Stretching zero-point energy of 2-propanimine

Consider the 7 bonds to hydrogen of 2-propanimine (SMILES CC(C)=N), leaving out all other motion: 1 and 2 are C–H (1.104 Å, a = 1.94 Å⁻¹); 3 is C–H (1.100 Å, a = 1.93 Å⁻¹); 4 is C–H (1.098 Å, a = 1.92 Å⁻¹); 5 and 6 are C–H (1.104 Å, a = 1.94 Å⁻¹); 7 is N–H (1.028 Å, a = 2.2 Å⁻¹). With Δrᵢ a bond's extension and aᵢ its Morse parameter, let xᵢ = aᵢΔrᵢ ∈ ℝ, pᵢ = −i∂/∂xᵢ and yᵢ = 1 − exp(−xᵢ). Wilson's kinetic matrix and B3LYP/def2-SVP force constants, rounded and without couplings under 0.4%, give symmetric matrices g and f. In cm⁻¹, H = p·gp + y·fy, with

p·gp = 68.2(p₁² + p₂² + p₅² + p₆²) + 67.5p₃² + 66.8p₄² + 86.8p₇² − 3(p₁p₂ + p₅p₆) − 3.4(p₁p₃ + p₂p₃) − 3.5(p₄p₅ + p₄p₆),
y·fy = 34900(y₁² + y₂²) + 35900y₃² + 37100y₄² + 34800(y₅² + y₆²) + 34000y₇² + 400y₁y₂ + 430y₅y₆.

Bound its lowest eigenvalue E. All claims are about this model, not about experiment.

Bounds, including any figure marked "at least", are rounded outwards (lower ones down, upper ones up); within lower bounds, ε and d·η/2 are rounded up, and the bonds' energies down. The percentages below come from the printed numbers.

Uncoupled, each bond would be a Morse oscillator with energy √(gᵢᵢfᵢᵢ) − gᵢᵢ/4, in all 2·1525.733 + 1539.804 + 1557.555 + 2·1523.521 + 1696.206 = 10892.073. Since |2gᵢⱼpᵢpⱼ| ≤ ε(gᵢᵢpᵢ² + gⱼⱼpⱼ²) for ε = |gᵢⱼ|/√(gᵢᵢgⱼⱼ), and likewise for f, paying for the cross terms leaves the shares (0.952, 0.952, 0.948, 0.948, 0.952, 0.952, 1) of the gᵢᵢ and (0.994, 0.994, 1, 1, 0.993, 0.993, 1) of the fᵢᵢ. So E ≥ 2·1484.54 + 1499.66 + 1516.94 + 2·1481.64 + 1696.2 = 10645.16, and with one quantum in bond 5 the next level is at least 13511.05.

Completing a square with any vector field F(x) gives p·gp ≥ div F − F·g⁻¹F. Take F = N(y − η) for a matrix N with diagonal d, so that div F = Σdᵢ(1 − yᵢ), and put η = f⁻¹d/2. What remains is a quadratic form, and

E ≥ tr N − d·η/2 whenever f − Nᵀg⁻¹N ⪰ 0.

For N = diag(1510.2, 1510.2, 1517.3, 1533.3, 1507.6, 1507.6, 1717.9) that matrix has the pivots 1420, 1200, 9.31, 1860, 989, 3.84, 0.226, and E ≥ 10804.1 − 118.52. The choice N = √(gf) makes the matrix vanish. Its trace is half the sum of the harmonic frequencies 3024.9, 3028.3, 3105.2, 3110.4, 3147.6, 3175.6, 3435.8, which before their rounding is at least 11013.918. It has d = (1542.51, 1542.51, 1556.43, 1573.99, 1540.28, 1540.28, 1717.91) and η = (0.0220, 0.0220, 0.0217, 0.0212, 0.0220, 0.0220, 0.0253), whose unrounded values give d·η/2 ≤ 123.036.

From above, take the product of exp(−bᵢ(1 − mᵢ)xᵢ + bᵢyᵢ), with b = (22.62, 22.62, 23.06, 23.57, 22.59, 22.59, 19.79) and means ⟨y⟩ = m = (0.022, 0.022, 0.0217, 0.0212, 0.022, 0.022, 0.0253). Its energy is 5384.58 (kinetic) + 5384.68 (variances) + 123.21 (m·fm). Ritz's method multiplies it by polynomials in y. Each distance below is to the best opposite bound, 10890.894562 or 10890.894564, relative to the anharmonic correction 123.036.

method | bound | distance | time
N diagonal | ≥ 10685.58 | 167% | 30 ms
N on bonds that meet (19 entries) | ≥ 10890.882 | 0.010% | 30 ms
N full (49 entries) | ≥ 10890.882 | 0.010% | 9 ms
degree 0 (1 function) | ≤ 10892.5 | 1.3% | 50 ms
degree 2 (36 functions) | ≤ 10890.919 | 0.020% | 50 ms
degree 4 (330 functions) | ≤ 10890.894605 | 3.5×10⁻⁵% | 60 ms
degree 6 (1716 functions) | ≤ 10890.894564 | 1.6×10⁻⁶% | 100 ms

Temple's inequality, with the variance 0.002524 at degree 6 and the next level's bound 13511.05, gives E ≥ 10890.894562. That beats the full N. So 10890.894562 ≤ E ≤ 10890.894564 for 2-propanimine, and the uncoupled value is too high by at least 1.1.

Forcing some entries of N to zero, and maximizing its trace again, shows what the 5 kinds of pair with the largest |NᵢⱼNⱼᵢ| are worth; the loss is the fall in the lower bound. Couplings are relative to the geometric mean of the diagonal, and the correlation of the y's is the Ritz state's.

pairs | bonds | in g | in f | correlation | loss
(4,5) (4,6) | C–H, C–H | −0.026 | 0 | −0.013 | 56
(1,3) (2,3) | C–H, C–H | −0.025 | 0 | −0.012 | 54
(1,2) | C–H, C–H | −0.022 | 0.006 | −0.014 | 25
(5,6) | C–H, C–H | −0.022 | 0.006 | −0.014 | 24
(1,4) (2,4) | C–H, C–H | 0 | 0 | 0.000 | <0.3

For other masses, recalculate the full N, and the Ritz value at degree 6 with b and m adapted to the new g. A deuteron on bond 1 makes g₁₁ = 36.75 and 10488.157 ≤ E ≤ 10488.171. A deuteron on bond 3 makes g₃₃ = 36.37 and 10484.370 ≤ E ≤ 10484.384. A deuteron on bond 4 makes g₄₄ = 35.99 and 10479.547 ≤ E ≤ 10479.562. A deuteron on bond 5 makes g₅₅ = 36.75 and 10488.730 ≤ E ≤ 10488.744. A deuteron on bond 7 makes g₇₇ = 46.35 and 10438.437 ≤ E ≤ 10438.450. In this model deuterium therefore prefers bond 7 (N–H), by at least 41 cm⁻¹.

Gaps and ratios use the printed bounds unless stated. Intermediate decimals and uncertified values are each rounded from full precision. The final lower bound is from Temple's inequality.